The spinless Salpeter equation for a particle of mass 1 in the soft-core Coulomb potential

In the continuum in three dimensions (ħ = c = 1), H = √(p² + 1) + V(r), with V = −0.8/√(r² + 25). Bound the lowest level E for ℓ = 0, 1 and 3. Gaps are relative to the binding energy below 1.

Bounds are rounded outwards (lower ones down, upper ones up). Gaps and other percentages come from the printed numbers.

Two local substitutes for the root give lower bounds. One is Herbst's inequality, which in the sector ℓ is |p| ≥ C/r with C = 2Γ(ℓ/2 + 1)²/Γ(ℓ/2 + ½)². It's applied after √(p² + 1) ≥ s|p| + √(1 − s²) for any s in [0, 1]. The other uses that the square root is operator monotone: for any φ(r), 1 + p² ≥ M = 1 + φ′ + (2ℓ + 2)φ/r − φ², so H ≥ V + √M if M ≥ 0. From above, the root lies below each tangent (1 + p² + μ²)/(2μ), which gives a Schrödinger operator, and Ritz's method can take it exactly in momentum space. All bounds are proved in interval arithmetic. Brackets show the gap to the best bound on the other side.

For ℓ = 0, where the binding energy is about 0.0806 (uncertified):
- With C = 2/π and s = 0.2, V + 0.2C/r ≥ −0.09498, with its minimum at r ≈ 3.2, and the mass adds about 0.97980, so E ≥ 0.8848 (43%).
- φ = 5.35r/(100 + r²) gives M = 1 + 16.05/(100 + r²) − 39.3225r²/(100 + r²)² and E ≥ 0.9172 (2.7%), tightest at r ≈ 0 and 7.6.
- φ = 2.7r/(100 + r²) + 0.3145r/(10 + r) gives M = 1 + 0.9435/(10 + r) + 8.1/(100 + r²) − 0.3145r/(10 + r)² − 0.09891025r²/(10 + r)² − 1.6983r²/((10 + r)(100 + r²)) − 12.69r²/(100 + r²)² and E ≥ 0.91878 (0.72%), tightest at r ≈ 2.2 and 9.2.
- The best φ solves a Klein–Gordon problem: a validated node count shows 1 + p² ≥ max(0.919351 − V, 0)², so E ≥ 0.919351 (0.013%).
- The nonrelativistic tangent μ = 1 adds 1 to the level of p²/2 + V, at most −0.0799999, so E ≤ 0.920001 (0.81%).
- The tangent μ = 1.026 adds about 1.00032943 to the level of p²/2.052 + V, at most −0.08065941, so E ≤ 0.919671 (0.40%).
- The radial function e^(−0.23r) has ⟨V⟩ ≈ −0.1039240 and ⟨p²⟩ = 0.0529, so Jensen's inequality would put its kinetic term below 1.0261092. Its momentum density, ∝ p²/(p² + 0.0529)⁴, gives about 1.0253321, so E ≤ 0.921409 (2.6%).
- Polynomials of 4, 6 and 8 terms times e^(−0.5r) give E ≤ 0.91936989, 0.91936181 and 0.91936180 (1.4 s).
So 0.919351 ≤ E ≤ 0.91936180, a gap of 0.013%. The last Ritz step gained under 0.1% of that.

For ℓ = 1, where the binding energy is about 0.0491 (uncertified):
- With C = π/2 and s = 0.25, V + 0.25C/r ≥ −0.03715, with its minimum at r ≈ 6.4, and the mass adds about 0.968246, so E ≥ 0.9310 (41%).
- φ = 0.27r/√(25 + r²) gives M = 1 + 1.35/√(25 + r²) − 0.0729r²/(25 + r²) − 0.27r²/(25 + r²)^(3/2) and E ≥ 0.9495 (2.9%), tightest at r ≈ 8.7.
- φ = 0.205r/√(25 + r²) + 2.97r/(400 + r²) gives M = 1 + 1.025/√(25 + r²) − 0.042025r²/(25 + r²) + 14.85/(400 + r²) − 0.205r²/(25 + r²)^(3/2) − 1.2177r²/((400 + r²)√(25 + r²)) − 14.7609r²/(400 + r²)² and E ≥ 0.95081 (0.27%), tightest at r ≈ 6.3 and 14.
- The best φ gives E ≥ 0.9509370 (0.010%).
- The nonrelativistic tangent μ = 1 adds 1 to the level of p²/2 + V, at most −0.04844798, so E ≤ 0.9515521 (1.3%).
- The tangent μ = 1.027 adds about 1.00035492 to the level of p²/2.054 + V, at most −0.04916716, so E ≤ 0.9511878 (0.51%).
- The radial function r e^(−0.24r) has ⟨V⟩ ≈ −0.07643013 and ⟨p²⟩ = 0.0576, so Jensen's inequality would put its kinetic term below 1.02839682. Its momentum density, ∝ p⁴/(p² + 0.0576)⁶, gives about 1.02796151, so E ≤ 0.9515314 (1.2%).
- Polynomials of 4, 6 and 8 terms times r e^(−0.4r) give E ≤ 0.950947494, 0.950942171 and 0.950942139 (1.3 s).
So 0.9509370 ≤ E ≤ 0.950942139, a gap of 0.010%. The last Ritz step gained 0.62% of that.

For ℓ = 3, where the binding energy is about 0.0188 (uncertified):
- With C = 9π/8 and s = 0.21, V + 0.21C/r ≥ −0.00173, with its minimum at r ≈ 22, and the mass adds about 0.97770, so E ≥ 0.9759 (28%).
- φ = 0.19r/√(25 + r²) gives M = 1 + 1.71/√(25 + r²) − 0.0361r²/(25 + r²) − 0.19r²/(25 + r²)^(3/2) and E ≥ 0.98113 (0.57%), tightest at r ≈ 22.
- φ = 0.179r/√(25 + r²) + 0.01318r/√(400 + r²) gives M = 1 + 1.611/√(25 + r²) + 0.11862/√(400 + r²) − 0.032041r²/(25 + r²) − 0.00471844r²/√(10000 + 425r² + r⁴) − 0.0001737124r²/(400 + r²) − 0.179r²/(25 + r²)^(3/2) − 0.01318r²/(400 + r²)^(3/2) and E ≥ 0.981219 (0.092%), tightest at r ≈ 18 and 43.
- The best φ gives E ≥ 0.98123578 (0.0025%).
- The nonrelativistic tangent μ = 1 adds 1 to the level of p²/2 + V, at most −0.018563890, so E ≤ 0.98143611 (1.1%).
- The tangent μ = 1.017 adds about 1.000142085 to the level of p²/2.034 + V, at most −0.018840370, so E ≤ 0.98130172 (0.35%).
- The radial function r³ e^(−0.18r) has ⟨V⟩ ≈ −0.034743297 and ⟨p²⟩ = 0.0324, so Jensen's inequality would put its kinetic term below 1.016070864. Its momentum density, ∝ p⁸/(p² + 0.0324)¹⁰, gives about 1.016001765, so E ≤ 0.98125847 (0.12%).
- Polynomials of 4, 6 and 8 terms times r³ e^(−0.25r) give E ≤ 0.9812371042, 0.9812362489 and 0.9812362481 (1.6 s).
So 0.98123578 ≤ E ≤ 0.9812362481, a gap of 0.0025%. The last Ritz step gained 0.17% of that.

The step from ℓ = 0 to ℓ = 1 is therefore between 0.031575 and 0.031592.